Is there a gap in a qubit chain with the move 0001 ↔ 1000?

Each site of an infinite chain has the states |0⟩, |1⟩, and H = Σhᵢ, where hᵢ acts on 4 consecutive sites as P₁ + P₂, with orthogonal projectors on
P₁: 2|0001⟩ − |1000⟩
P₂: the span of |0111⟩, |1110⟩
Bound Δ, the infimum of the positive spectrum over all finite defects and domain walls between zero-energy states.

All bounds are rounded outwards (lower ones down, upper ones up). The percentage width comes from the printed bounds, as does the percentage after “at least”, which is rounded down.

The moves conserve the count N(1). Up to period 3, the repeating patterns on which no term acts are 0, 1, 01, 001 and 011.

Upper bounds. H maps a finite defect in such patterns only to other shapes and positions of it, and any positive level among these is at least Δ (z is the Bloch phase per step, tried at ±1). A search of hundreds of defects for low levels gave these examples:
- …111 000 111… only hops, in steps of 1. On it 5H = 15 − 2z − 2z⁻¹. At z = 1 this is 11/5.
- …000 1 000… only hops, in steps of 3. On it 5H = 5 − 2z − 2z⁻¹. At z = 1 this is 1/5.

On 5 sites, h₁+h₂ splits the strings on which it acts into connected classes:
00001 01000 (and 1 more with this spectrum): [[4,−2], [−2,1]]/5, eigenvalues 0, 1
00011 10001 11000: [[4,−2,0], [−2,5,−2], [0,−2,1]]/5, eigenvalues 0, 3/5, 7/5
00111 (and 5 more with this spectrum): 1
01110: 2

On 7 sites, h₁+h₂+h₃+h₄ has these lowest classes:
0000001 0001000 1000000 (and 6 more with this spectrum): [[4,−2,0], [−2,5,−2], [0,−2,1]]/5, eigenvalues 0, 3/5, 7/5
0000010 0010000 (and 1 more with this spectrum): [[4,−2], [−2,1]]/5, eigenvalues 0, 1
0000111 0100011 0110001 0111000: [[9,−2,0,0], [−2,5,−2,0], [0,−2,5,−2], [0,0,−2,11]]/5, characteristic polynomial 125x⁴ − 750x³ + 1560x² − 1290x + 339, eigenvalues 0.492, 1.19, 1.98, 2.34
0001011 1000011 1010001 1011000 (and 1 more with this spectrum): [[4,−2,0,0], [−2,5,−2,0], [0,−2,5,−2], [0,0,−2,1]]/5, characteristic polynomial x(x − 1)(25x² − 50x + 17), eigenvalues 0, (5 − 2√2)/5, 1, (5 + 2√2)/5
0001110 1000110 1100010 1110000: [[14,−2,0,0], [−2,5,−2,0], [0,−2,5,−2], [0,0,−2,6]]/5, characteristic polynomial 125x⁴ − 750x³ + 1485x² − 1140x + 276, eigenvalues 0.452, 1.05, 1.61, 2.89
0001111 1000111 1100011 1110001 1111000: [[9,−2,0,0,0], [−2,10,−2,0,0], [0,−2,5,−2,0], [0,0,−2,10,−2], [0,0,0,−2,6]]/5, characteristic polynomial 625x⁵ − 5000x⁴ + 15325x³ − 22350x² + 15416x − 4000, eigenvalues 0.699, 1.09, 1.56, 2.23, …
0010111 (and 21 more with this spectrum): 1

Lower bounds. Let εₘ be the least nonzero level of m consecutive terms with open ends. Terms more than 3 apart commute, so their products are ≥ 0, and ‖h‖ ≤ 1. Squaring the block and adding its translates, as Knabe did, then gives Δ ≥ (mεₘ − 3²)/(m − 3), which no length below makes positive. More flexibly, a semidefinite program makes Σᵢⱼhᵢhⱼ/(m − |i − j|) − γΣhᵢ/m + Y⊗1 − 1⊗Y ≥ 0 on the block, where Y acts on the excited states of m − 1 terms, within each class of strings that they connect. Over all translates Y cancels and only distant products are missing, so H² ≥ γH and Δ ≥ γ.
m | largest matrix | εₘ ≥ | in the class of | unknowns in Y | γ | seconds
4 | 5 | 0.4343 | 0001011 | 39 | 0.156 | 0.2
5 | 6 | 0.3527 | 00011011 | 108 | 0.157 | 0.5
6 | 10 | 0.3229 | 000000111 | 286 | 0.199994 | 1
7 | 15 | 0.3071 | 0001011011 | – | not run | 0.2
8 | 21 | 0.2792 | 00011011011 | – | not run | 0.3
9 | 28 | 0.2726 | 000000000111 | – | not run | 0.6

What mattered at m = 6. Each version of that inequality is limited by a worst block state (uncertified), whose products at distance 0, 1, … add up to about the best γ, in units of its energy. With Y = 0 it has 20, 6, 46, 2, 2, 24% of its energy on successive terms, whereas Y forces equal shares.
version | % of its energy in the leading parts of h | products by distance | γ
Y = 0 | P₁: 79, P₂: 21 | 1.000, −0.071, −0.459, −0.607, 0.003, 0.007 | none
no products beyond distance 3 | P₁: 96, P₂: 4 | 1.000, −0.272, −0.153, −0.384 | 0.189
full | P₁: 100, the rest: <1 | 1.000, −0.193, −0.260, −0.347, ≈0, 0.0001 | 0.199994

So 0.199994 ≤ Δ ≤ 1/5, a width of 0.0030% of the upper bound. The level ε₉ exceeds Δ by at least 36%.